Freezing one spin at a time: a lower bound for a sawtooth ring of 3 triangles in the attractive Hubbard model

The six sites have one orbital each, and the nine bonds are 1–2–3, 1–3, 1–4, 1–5, 2–4, 2–6, 3–5 and 3–6. The Hamiltonian is H = −t Σ hᵢⱼ + U Σ nᵢ↑nᵢ↓, where hᵢⱼ = Σσ (c†ᵢσ cⱼσ + h.c.) hops along a bond. Here t = −1 and U = −4, so energies are in units of |t|.

We bound E₀, the lowest energy of this finite lattice model with four electrons, from below using only 6×6 matrices.

Bounds are rounded outwards (lower ones down, upper ones up), unless marked “about”. Gaps and percentages come from the printed numbers.

The one-electron levels are −1.618 (twice), −1.236, 0.618 (twice) and 3.236, so four free electrons close a shell below a gap of 0.382. Minimizing the one-body part and the interaction separately gives about −14.47. From above, the best determinant found gives −10.7326 and a numerical eigenvector of spin 0 over 225 determinants gives E₀ ≤ −11.3928, a correlation energy of 0.6602.

Every multiplet has a state with two electrons of each spin. Write H = H↑ + H↓, where H↑ has the up spins' one-body terms and half of the interaction. The down electrons don't move in H↑ (a Falicov–Kimball model), so its minimum is found by freezing them on two sites, lowering those by 2, and filling the lowest two levels. H↓ has the same minimum. There are 15 patterns, in 4 symmetry classes, and all were bounded in interval arithmetic in <0.01 s. A bond is cut if just one of its ends holds a frozen electron.

frozen on | equivalent patterns | bonds cut | moving electrons there | energy ≥
{1, 2} | 3 | 6 | 1.56 | −5.8818
{1, 4} | 6 | 4 | 1.48 | −5.5453
{3, 4} | 3 | 6 | 1.62 | −5.5312
{4, 5} | 3 | 4 | 1.54 | −5.3760

With {1, 2} frozen, the filled levels are −3.303 and −2.579, and the next is −1.374. No pattern cuts more than its six bonds. Before rounding, the filled levels add up to the table's first energy, so E₀ ≥ 2×(−5.8818) = −11.7636. That closes 88% of the distance from −14.47 to the upper bound and leaves 56% of the correlation energy.

Nothing yet makes the frozen and the moving electrons share one density, as the two spins do at Sᶻ = 0 in any multiplet. Adding Σ wᵢ(nᵢ↑ − nᵢ↓) to H↑ and subtracting it from H↓ leaves H unchanged, and keeps the halves mirror images. A moving electron now pays wᵢ and a frozen one −wᵢ. The table gives mean densities per spin and site for the pattern above, each rounded on its own, and tuned values of w, with w₁ = 0.

equivalent sites | frozen | moving | trial state | w
1, 2, 3 | 2/3 | 0.57 | 0.52 | 0
4, 5, 6 | 0 | 0.10 | 0.14 | 0.63

lowest patterns now | bonds cut | filled levels' sum ≥ | Σw over the pattern | energy ≥
{1, 2} | 6 | −5.7278 | 0 | −5.7278
{4, 5} | 4 | −4.4641 | 1.26 | −5.7241
{1, 4} | 4 | −5.0514 | 0.63 | −5.6814
{3, 4} | 6 | −4.9267 | 0.63 | −5.5567

So E₀ ≥ 2×(−5.7278) = −11.4556, and the gap shrinks by 83%, to 9.5% of the correlation energy. For other U and electron numbers N the same steps give:

U | N | a lowest pattern at w = 0 | bonds cut | E₀ ≥ | with tuned w | E₀ ≤ (determinant)
0.5 | 4 | {4, 5} | 4 | −6.311 | −6.129 | −6.079
2 | 4 | {4, 5} | 4 | −5.993 | −5.674 | −5.129
4 | 4 | {4, 5} | 4 | −5.753 | −5.458 | −4.431
8 | 4 | {4, 5} | 4 | −5.522 | −5.264 | −4.028
16 | 4 | {4, 5} | 4 | −5.350 | −5.114 | −3.854
−4 | 2 | {1} | 4 | −5.942 | −5.789 | −5.413
−4 | 6 | {1, 2, 3} | 6 | −17.212 | −16.733 | −15.749
−4 | 8 | {2, 3, 4, 5} | 6 | −20.741 | −20.741 | −19.591
−4 | 10 | {1, 2, 4, 5, 6} | 4 | −23.891 | −23.731 | −23.309